Bounds on the lowest ²Σ⁺ and ⁴Σ⁺ levels of HeH₄³⁺ (line, R = 2 bohr)

Three electrons move in the continuum around fixed nuclei: H(1), He, H(2), H(3) and H(4) lie on a line in that order, with spacing R, where R = 2. In atomic units Ĥ = h₁ + h₂ + h₃ + 1/r₁₂ + 1/r₁₃ + 1/r₂₃, with h = −∇²/2 − 1/r_H(1) − 2/r_He − 1/r_H(2) − 1/r_H(3) − 1/r_H(4). Energies omit the nuclear repulsion, 2·1/2 + 2·2/2 + 2·1/4 + 2/4 + 1/6 + 2/6 + 1/8 = 4.625. The point group is C∞v, of whose rotations about the z axis only multiples of 45° are used to sort the states. In each of the sectors ²Σ⁺ (totally symmetric) and ⁴Σ⁺, the levels are E₀ ≤ E₁ ≤ …, with each multiplet counted once. Enclose E₀.

Bounds are rounded outwards (lower ones and ρ down, upper ones up). Percentage gaps come from the printed numbers.

The simplest bound unites the centres. With the hydrogen-like g_A = −∇²/2 − 6/r_A, h = (1/6)g_H(1) + (1/3)g_He + (1/6)g_H(2) + (1/6)g_H(3) + (1/6)g_H(4), so dropping the repulsion and filling each g's shells gives at least −40.5 for doublets (1s² 2s) and −27 for quartets (1s 2s 2p). The states of h below −0.84 are counted by the eigenvalues above 1 of its Birman–Schwinger kernel. Expanding that in 1925 Sturmians, with a bound on the rest, shows that eigenvalue number 25 is at most 0.986, so there are only 24: 10×σ + 5×π + 2×δ. Gaussian orbitals |i⟩ approximate those, and 4×σ + 2×π more allow for correlation. Bounds on their residuals prove h ≥ Σ eᵢ|i⟩⟨i| − 0.84(1 − P), where P projects on all 32. These are the main ones used below, with their radius about the centre of charge, their mean inverse distance from each kind of centre (which shows where they sit) and their e:

orbital | √⟨r²⟩ | ⟨1/r_H(1)⟩ | ⟨1/r_He⟩ | ⟨1/r_H(2)⟩ | ⟨1/r_H(3)⟩ | ⟨1/r_H(4)⟩ | e
1σ | 1.85 | 0.50 | 1.98 | 0.52 | 0.25 | 0.17 | −3.428
2σ | 1.73 | 0.28 | 0.50 | 1.06 | 0.64 | 0.29 | −2.384
3σ | 3.06 | 0.49 | 0.41 | 0.46 | 0.73 | 0.43 | −2.019
4σ | 3.42 | 0.80 | 0.57 | 0.43 | 0.39 | 0.32 | −1.872
1π | 2.4 | 0.36 | 0.60 | 0.47 | 0.28 | 0.18 | −1.705
5σ | 3.8 | 0.20 | 0.34 | 0.39 | 0.56 | 0.81 | −1.501
1δ | 3.4 | 0.26 | 0.35 | 0.34 | 0.26 | 0.18 | −1.124

Without repulsion a configuration has its bare energy, the sum of its e. Bazley's projection restores part of the repulsion: by Cauchy–Schwarz, 1/r₁₂ is at least the operator that is (Q r₁₂ Q)⁻¹ on a set Q of orbital pairs and 0 elsewhere. One use of it is to split Ĥ into pairs, as half the sum of hᵢ + hⱼ + 2/rᵢⱼ. Each term is then above −5.125 (³Σ⁺) as a triplet and −5.169 (¹Σ⁺) as a singlet. That gives (3/4)(−5.125 − 5.169) ≥ −7.721 for doublets, which have on average 3/2 pairs of each kind, and (3/2)(−5.125) ≥ −7.688 for quartets, whose three pairs are all triplets. With the three projected repulsions kept together, a state with an electron outside P is only known to lie above the other two electrons' bound plus that electron's −0.84. That is a ceiling on the bounds, at −5.859 − 0.84 = −6.699 for doublets and −5.432 − 0.84 = −6.272 for quartets. With all pairs in Q, the sectors with the lowest bounds are:

sector | lowest configuration | bare | configurations | E₀ ≥
²Σ⁺ | (1σ)² 2σ | −3.428 − 3.428 − 2.384 = −9.240 | 1750 | −7.536
²Π | (1σ)² 1π | −3.428 − 3.428 − 1.705 = −8.561 | 2163 | −6.769
²Δ | (1σ)² 1δ | −3.428 − 3.428 − 1.124 = −7.980 | 1284 | ceiling
²Σ⁻ | 1σ (1π)² | −3.428 − 1.705 − 1.705 = −6.838 | 840 | ceiling
⁴Σ⁺ | 1σ 2σ 3σ | −3.428 − 2.384 − 2.019 = −7.831 | 714 | −6.789
⁴Π | 1σ 2σ 1π | −3.428 − 2.384 − 1.705 = −7.517 | 1008 | −6.366
⁴Δ | 1σ 2σ 1δ | −3.428 − 2.384 − 1.124 = −6.936 | 576 | ceiling
⁴Σ⁻ | 1σ (1π)² | −3.428 − 1.705 − 1.705 = −6.838 | 476 | ceiling

The next bare energies in ²Σ⁺ are (1σ)² 3σ at −8.875, (1σ)² 4σ at −8.728 and (1σ)² 5σ at −8.357. The next bare energies in ⁴Σ⁺ are 1σ 2σ 4σ at −7.684, 1σ 3σ 4σ at −7.319 and 1σ 2σ 5σ at −7.313. With Q limited to pairs of the lowest orbitals (25 s in all), the ceiling and the first two levels' bounds are:

orbitals | ²Σ⁺ ceiling | E₀ ≥ | E₁ ≥ | ⁴Σ⁺ ceiling | E₀ ≥ | E₁ ≥
2 | −6.794 | −7.974 | −7.827 | −6.288 | −7.466 | −7.321
3 | −6.792 | −7.825 | −7.629 | −6.282 | −7.315 | −6.992
4 | −6.774 | −7.622 | −7.436 | −6.279 | −6.941 | −6.822
7 | −6.765 | −7.610 | −7.288 | −6.279 | −6.814 | −6.802
11 | −6.758 | −7.602 | −7.265 | −6.277 | −6.810 | −6.666
18 | −6.753 | −7.596 | −7.257 | −6.275 | −6.801 | −6.658
24 | −6.747 | −7.589 | −7.250 | −6.275 | −6.798 | −6.654
28 | −6.742 | −7.583 | −7.242 | −6.273 | −6.793 | −6.649
32 | −6.699 | −7.536 | −7.196 | −6.272 | −6.789 | −6.640

For a normalized ψ of K symmetrized correlated Gaussians, λ = ⟨Ĥ⟩ is an upper bound and r = (Ĥ − λ)ψ is the residual. If λ < ρ ≤ E₁, then (Ĥ − E₀)(Ĥ − ρ) ≥ 0, which gives Temple's E₀ ≥ λ − ‖r‖²/(ρ − λ). Even with half its kinetic energy, h is certified to stay above −6.8. So with T the electrons' kinetic energy and any s > 0, Ĥ + c ≥ (T + s)/2 for c = 20.4 + s/2. Dividing the product by Ĥ + c discounts the residual's short wavelengths, and gives the weighted bound E₀ ≥ λ − μ(ρ + c)/(ρ − λ) for a certified μ ≥ 2⟨r|(T + s)⁻¹|r⟩. Both norms are rounded up far enough to cover the rounding of λ.

²Σ⁺ has ρ = −7.196, s = 5 and c = 22.9:

K | λ | ‖r‖² | μ | Temple's bound | weighted bound | seconds
4 | −7.301 | 5.22 | 0.117 | −57.1 | −24.800 | 0.2
8 | −7.375 | 4.68 | 0.0999 | −33.6 | −16.140 | 0.4
16 | −7.419 | 3.93 | 0.0485 | −25.1 | −10.835 | 1.1
32 | −7.441 | 2.36 | 0.0207 | −17.08 | −8.768 | 2.8
64 | −7.450 | 1.40 | 0.00817 | −12.97 | −7.956 | 10
128 | −7.454 | 0.870 | 0.00239 | −10.83 | −7.600 | 38
256 | −7.4550 | 0.512 | 0.000640 | −9.44 | −7.4939 | 130

In the last row ρ − λ = 0.2590, so the weighted bound subtracts 0.000640·15.704/0.2590 ≤ 0.0389.

⁴Σ⁺ has ρ = −6.64, s = 5 and c = 22.9:

K | λ | ‖r‖² | μ | Temple's bound | weighted bound | seconds
4 | −6.561 | 5.49 | 0.181 | no bound | no bound | 0.1
8 | −6.658 | 3.48 | 0.0828 | −200.0 | −81.454 | 0.2
16 | −6.705 | 3.44 | 0.0620 | −59.7 | −22.215 | 0.6
32 | −6.742 | 2.61 | 0.0352 | −32.4 | −12.354 | 1.8
64 | −6.758 | 1.68 | 0.0134 | −21.0 | −8.605 | 6.8
128 | −6.764 | 0.910 | 0.00404 | −14.11 | −7.294 | 32
256 | −6.766 | 0.481 | 0.000980 | −10.59 | −6.893 | 130

In the last row ρ − λ = 0.126, so the weighted bound subtracts 0.000980·16.26/0.126 ≤ 0.127.

Here are the lower bounds together. In brackets is each one's gap to the best upper bound, relative to the ionization energy (the ion's ground energy, from a separate trial function, less this level's upper bound: −5.789 + 7.455 = 1.666 for ²Σ⁺) and the mean electron repulsion (0.980 for ⁴Σ⁺).

method | ²Σ⁺ | ⁴Σ⁺
united centres | −40.5 (1983%) | −27 (2065%)
bare | −9.240 (107%) | −7.831 (109%)
pairs | −7.721 (16%) | −7.688 (94%)
Bazley, 32 orbitals | −7.536 (4.9%) | −6.789 (2.3%)
Temple | −9.44 (119%) | −10.59 (390%)
weighted | −7.4939 (2.3%) | −6.893 (13%)
E₀ ∈ | [−7.4939, −7.4550] | [−6.789, −6.766]

⁴Σ⁺ − ²Σ⁺ is in [0.6660, 0.7279], and the first row whose bound on ⁴Σ⁺ proves that order is "Bazley, 32 orbitals". Adding 4.625 for the centres puts ²Σ⁺ above −2.869, at least 0.478 above separated ground-state He + H + H⁺ + H⁺ + H⁺ (at most −(2 − 5/16)² − 1/2 ≤ −3.347, by a screened 1s² trial function). Adding 4.625 for the centres puts ⁴Σ⁺ above −2.164, at least 0.836 above separated ground-state He⁺ + H + H + H⁺ + H⁺ (−2 − 1/2 − 1/2 = −3). The lowest doublet is ²Σ⁺, as the same methods give ²Π ≥ −6.769 and at least −6.699 in every other sector. The lowest quartet is ⁴Σ⁺, as the same methods give ⁴Π ≥ −6.366 and at least −6.272 in every other sector. The last trial functions have these means, which are not bounds (Σ runs over the electrons or their pairs, and equivalent centres are averaged):

state | kinetic energy | r₁₂ | Σ1/rᵢⱼ | Σ1/r_H(1) | Σ1/r_He | Σ1/r_H(2) | Σ1/r_H(3) | Σ1/r_H(4)
²Σ⁺ | 3.544 | 3.22 | 1.479 | 1.213 | 3.611 | 1.655 | 1.514 | 0.874
⁴Σ⁺ | 3.409 | 3.80 | 0.980 | 1.191 | 2.689 | 1.862 | 1.594 | 1.131